CH⁶⁺ at a bond length of 0.15: a two-sided bound from Temple's inequality, and the terms that raise the lower bound

An electron moves around two fixed nuclei on the z axis: A, of charge 6, at z = −0.075, and B, of charge 1, at z = 0.075. Its distances are a from A and b from B. E is the ground-state energy. In atomic units, without the constant Coulomb energy between A and B,
  H = −∇²/2 + V, with V = −6/a − 1/b.
The task is to bound E from both sides, without a basis set. Proved bounds are rounded outwards at each step, starting from unrounded values. The window and the final percentages come from the printed energies, and a number after “at most” is rounded up.

The configurations are |a − b| ≤ 0.15 ≤ a + b. Let c = (a² + b² − 0.0225)/(2ab), the cosine of the angle between the directions to A and B. The lowest state is unique and has no nodes, so it is a function of a and b. With Δ = ∇²,
  |∇a|² = 1, |∇b|² = 1, ∇a·∇b = c, Δa = 2/a, Δb = 2/b.

Let E₁ be the next level among states of this form, or the start of their continuum if there is none. On these states (H − E)(H − E₁) ≥ 0, as no level lies between. For a trial state with mean ⟨H⟩ < E₁ and variance σ² = ⟨H²⟩ − ⟨H⟩², that gives
  ⟨H⟩ − σ²/(E₁ − ⟨H⟩) ≤ E ≤ ⟨H⟩ (Temple's inequality).
E₁ may be replaced by a proved lower bound that is still above ⟨H⟩, but not by a variational estimate, which is too high. So first bound E₁ from below.

Give the nuclei shares κ₁ and κ₂ of the kinetic energy, with κ₁ + κ₂ = 1. The two parts are hydrogen-like, with levels −18/(κ₁n²) and −1/(2κ₂n²) for n ≥ 1. At the best split, these add up to −(6/n₁ + 1/n₂)²/2. By Weyl's inequality, n₁ = n₂ = 1 bounds the lowest level, and n₁ = 2, n₂ = 1 the second. This proves E₁ ≥ −8.

That argument ignores how much the two nuclei's lowest orbitals overlap. The Birman–Schwinger principle uses it. Let T = (k² − ∇²)/2. The eigenvalues of T⁻¹(1/a) are 1/(kn) for n ≥ 1, and the largest belongs to the Sturmian exp(−ka). So in the inner product ⟨f|T|g⟩,
  kT⁻¹(6/a + 1/b) ≤ 7/2 + (6Π₁ + Π₂)/2,
where Π₁ and Π₂ project on the two nuclei's Sturmians. Their overlap is O = (1 + w) exp(−w), with w = 0.15k, so the second largest eigenvalue of 6Π₁ + Π₂ is Λ = 3.5 − √(6.25 + 6O²). At most one level lies below −k²/2 if 7/2 + Λ/2 ≤ k. Iterate, working from unrounded values and rounding k up:
  k | O | Λ | 7/2 + Λ/2
  4 | 0.8781 | 0.2021 | 3.6010
  3.61 | 0.8970 | 0.1718 | 3.5859
  3.59 | 0.8979 | 0.1702 | 3.5851
The condition holds at k = 3.59, which proves E₁ ≥ −6.5.

The better of these is E₁ ≥ −6.5. Now take ψ = P exp(−S). For any function g,
  H(g exp(−S)) = (Wg + ∇S·∇g − Δg/2) exp(−S), with W = V + ΔS/2 − |∇S|²/2.
The variance is the mean square of Hψ/ψ − ⟨H⟩, the deviation of the local energy. Each round shows how much of it lies in a few regions, but chooses its term by scanning a fixed list of 10 terms for P and 3 for S, with S limited to three terms in all. A constant in a denominator is tried at two values, and the better is used. Terms are ranked by the lower bound that they give. The best term, one of the next four, the one with the lowest ⟨H⟩ and a few drawn at random are shortlisted and optimized more thoroughly, and the best of them is kept. A large variational calculation, which is no part of the proof, is done first to set the regions and the constants, to measure gains and to judge when to stop.
The tables below are only computed. Those of the shortlists use unrounded values, and leave out near-ties with the best. For each state that is kept, P is optimized again after S is rounded, and ⟨H⟩ and σ² are enclosed by quadrature with rigorous error bounds.

Start with S = 5.92a + 0.7b and P = 1. The local energy is
  W = −0.08/a − 0.3/b − 17.7682 − 4.144c,
so its mean and variance follow from those of its terms, which are shown rounded:
  term | mean | covariances with the terms so far
  1/a | 6.42841 | 39.77
  1/b | 4.99968 | 5.82, 15.12
  c | 0.726297 | −1.114, −0.834, 0.1196
Then ⟨H⟩ ≈ −22.79215 and σ² ≤ 1.14. Temple's correction is at most 1.14/16.2 ≤ 0.0704, which proves −22.8626 ≤ E ≤ −22.7921.

Round 1. Of four regions, which may overlap, those with the most variance are:
  region | probability | share of σ² | mean deviation there
  a < 0.08 | 8% | 31% | 0.4
  b < 0.1 | 6% | 60% | −0.5
  c < 0.2 | 8% | 47% | 1.4
With S = αa + βb, some shortlisted terms for P have these values of ∇S·∇g − Δg/2:
  g = (a − b)²: −2(a − b)/a + 2(a − b)/b + 2(c − 1) + 2α(1 − c)(a − b) + 2β(a − b)(c − 1)
  g = b²: −3 + 2βb + 2αbc
  g = 1/(0.5 + b)³: 3/(b(0.5 + b)⁴) − 3β/(0.5 + b)⁴ − 3αc/(0.5 + b)⁴ − 6/(0.5 + b)⁵
  g = a: −1/a + α + βc
  g = (a + b)³: −3(a + b)²/a − 3(a + b)²/b − 6(1 + c)(a + b) + 3α(1 + c)(a + b)² + 3β(1 + c)(a + b)²
With all the parameters optimized again for each shortlisted term:
  term | its coefficient | ⟨H⟩ | σ² | lower bound
  (a − b)² in P | 0.77 | −22.79287 | 0.123 | −22.8004
  b² in P | 0.68 | −22.75667 | 1.48 | −22.8474
  (a − b)⁴ in S | −17 | −22.79318 | 0.514 | −22.8247
  1/(0.5 + b)³ in P | 0.013 | −22.77670 | 0.991 | −22.8376
  a in P | no gain (meaning under about 1% of what is left to gain)
  (a + b)³ in P | −0.046 | −22.78648 | 1.21 | −22.8609
Keep (a − b)² in P, although (a − b)⁴ in S gives a lower ⟨H⟩. Rounded, S = 5.8a + 0.75b and P = 1 + 0.8(a − b)².
Then ⟨H⟩ ≈ −22.792622 and σ² ≤ 0.129. Temple's correction is at most 0.129/16.2 ≤ 0.00797, which proves −22.80060 ≤ E ≤ −22.79262.

Round 2. Of four regions, which may overlap, those with the most variance are:
  region | probability | share of σ² | mean deviation there
  a < 0.08 | 8% | 20% | −0.34
  a > 0.4 | 11% | 28% | 0.55
  c < 0.2 | 8% | 16% | 0.01
With S = αa + βb, some shortlisted terms for P have these values of ∇S·∇g − Δg/2:
  g = a²: −3 + 2αa + 2βac
With all the parameters optimized again for each shortlisted term:
  term | its coefficient | ⟨H⟩ | σ² | lower bound
  a in P | −0.67 | −22.793124 | 0.0786 | −22.79795
  a² in P | −0.29 | −22.794302 | 0.0635 | −22.79820
  (a − b)² in S | 1.2 | −22.792992 | 0.119 | −22.80029
Keep a in P, although a² in P gives a lower ⟨H⟩. Rounded, S = 5.1a + 0.73b and P = 1 + 0.8(a − b)² − 0.69a.
Then ⟨H⟩ ≈ −22.792605 and σ² ≤ 0.0875. Temple's correction is at most 0.0875/16.2 ≤ 0.00541, which proves −22.79802 ≤ E ≤ −22.79260.

Round 3. Of four regions, which may overlap, those with the most variance are:
  region | probability | share of σ² | mean deviation there
  b < 0.1 | 6% | 11% | 0.12
  a > 0.4 | 10% | 62% | −0.47
  c < 0.2 | 8% | 11% | 0.14
With all the parameters optimized again for each shortlisted term:
  term | its coefficient | ⟨H⟩ | σ² | lower bound
  a² in P | 0.47 | −22.795360 | 0.0369 | −22.79762
  (a − b)² in S | −1.8 | −22.795436 | 0.0338 | −22.79751
  b² in P | −0.079 | −22.792709 | 0.0838 | −22.79786
  (a + b)³ in P | 0.027 | −22.794073 | 0.0572 | −22.79759
Keep (a − b)² in S. Rounded, S = 6.6a + 0.725b − 1.8(a − b)² and P = 1 − (a − b)² + 0.815a.
Then ⟨H⟩ ≈ −22.795373 and σ² ≤ 0.0349. Temple's correction is at most 0.0349/16.2 ≤ 0.00216, which proves −22.79754 ≤ E ≤ −22.79537.

Round 4. Of four regions, which may overlap, those with the most variance are:
  region | probability | share of σ² | mean deviation there
  b < 0.1 | 6% | 24% | 0.05
  a > 0.4 | 10% | 14% | −0.16
  c < 0.2 | 8% | 19% | 0.11
With S = αa + βb + γ(a − b)², some shortlisted terms for P have these values of ∇S·∇g − Δg/2:
  g = (a + b)³: −3(a + b)²/a − 3(a + b)²/b − 6(1 + c)(a + b) + 3α(1 + c)(a + b)² + 3β(1 + c)(a + b)²
  g = 1/(0.5 + b)³: 3/(b(0.5 + b)⁴) − 3β/(0.5 + b)⁴ + 6γ(1 − c)(a − b)/(0.5 + b)⁴ − 3αc/(0.5 + b)⁴ − 6/(0.5 + b)⁵
  g = b: −1/b + β + 2γ(a − b)(c − 1) + αc
  g = b²: −3 + 2βb + 4γb(a − b)(c − 1) + 2αbc
  g = a²: −3 + 2αa + 4γa(1 − c)(a − b) + 2βac
With all the parameters optimized again for each shortlisted term:
  term | its coefficient | ⟨H⟩ | σ² | lower bound
  (a + b)³ in P | no gain
  1/(0.5 + b)³ in P | −0.0021 | −22.795741 | 0.0220 | −22.79709
  b in P | 0.19 | −22.795475 | 0.0311 | −22.79739
  b² in P | −0.23 | −22.795217 | 0.0268 | −22.79686
  a² in P | no gain
Keep b² in P, although 1/(0.5 + b)³ in P gives a lower ⟨H⟩. Rounded, S = 6.44a + 0.7b − 2.2(a − b)² and P = 1 − 1.33(a − b)² + 0.66a − 0.21b².
Then ⟨H⟩ ≈ −22.795371 and σ² ≤ 0.0246. Temple's correction is at most 0.0246/16.2 ≤ 0.00152, which proves −22.79690 ≤ E ≤ −22.79537.

Round 5. Of four regions, which may overlap, those with the most variance are:
  region | probability | share of σ² | mean deviation there
  b < 0.1 | 6% | 15% | 0.12
  a > 0.4 | 10% | 55% | −0.29
  c < 0.2 | 8% | 19% | 0.10
With all the parameters optimized again for each shortlisted term:
  term | its coefficient | ⟨H⟩ | σ² | lower bound
  a(a − b)² in P | 0.55 | −22.795228 | 0.0262 | −22.79683
  (a + b)³ in P | 0.066 | −22.795872 | 0.0106 | −22.79652
Keep (a + b)³ in P. Rounded, S = 6.6a + 0.67b − 2(a − b)² and P = 1 − 1.05(a − b)² + 0.844a − 0.39b² + 0.07(a + b)³.
Then ⟨H⟩ ≈ −22.7958373 and σ² ≤ 0.0113. Temple's correction is at most 0.0113/16.2 ≤ 6.98×10⁻⁴, which proves −22.796536 ≤ E ≤ −22.795837.

Round 6. Of four regions, which may overlap, those with the most variance are:
  region | probability | share of σ² | mean deviation there
  b < 0.1 | 6% | 16% | 0.05
  a > 0.4 | 11% | 53% | 0.11
  c < 0.2 | 8% | 13% | −0.01
With S = αa + βb + γ(a − b)², some shortlisted terms for P have these values of ∇S·∇g − Δg/2:
  g = ab: −a/b − b/a − c + αb + βa + 2γa(a − b)(c − 1) + 2γb(1 − c)(a − b) + αac + βbc
  g = 1/(0.1 + b)³: 3/(b(0.1 + b)⁴) − 3β/(0.1 + b)⁴ + 6γ(1 − c)(a − b)/(0.1 + b)⁴ − 3αc/(0.1 + b)⁴ − 6/(0.1 + b)⁵
With all the parameters optimized again for each shortlisted term:
  term | its coefficient | ⟨H⟩ | σ² | lower bound
  ab in P | 1.5 | −22.7960361 | 0.00675 | −22.796450
  b in P | −0.56 | −22.7957929 | 0.00956 | −22.796379
  1/(0.1 + b)³ in P | 0.0000014 | −22.7958099 | 0.0106 | −22.796463
Keep b in P, although ab in P gives a lower ⟨H⟩. Rounded, S = 6.9a + 0.16b − 1.66(a − b)² and P = 1 − 0.4(a − b)² + 1.14a − 0.466b² + 0.06(a + b)³ − 0.515b.
Then ⟨H⟩ ≈ −22.7958925 and σ² ≤ 0.00801. Temple's correction is at most 0.00801/16.2 ≤ 4.95×10⁻⁴, which proves −22.796388 ≤ E ≤ −22.795892.
Only six rounds were planned, so stop here.

The window is 5.0×10⁻⁴ wide, at most 2.2×10⁻⁵ of the binding energy below the continuum at 0. The large variational calculation gives E ≈ −22.796196 and E₁ ≤ −6 (computed). So 39% of the window lies below E, and a better bound on E₁ could cut Temple's correction by at most 3%.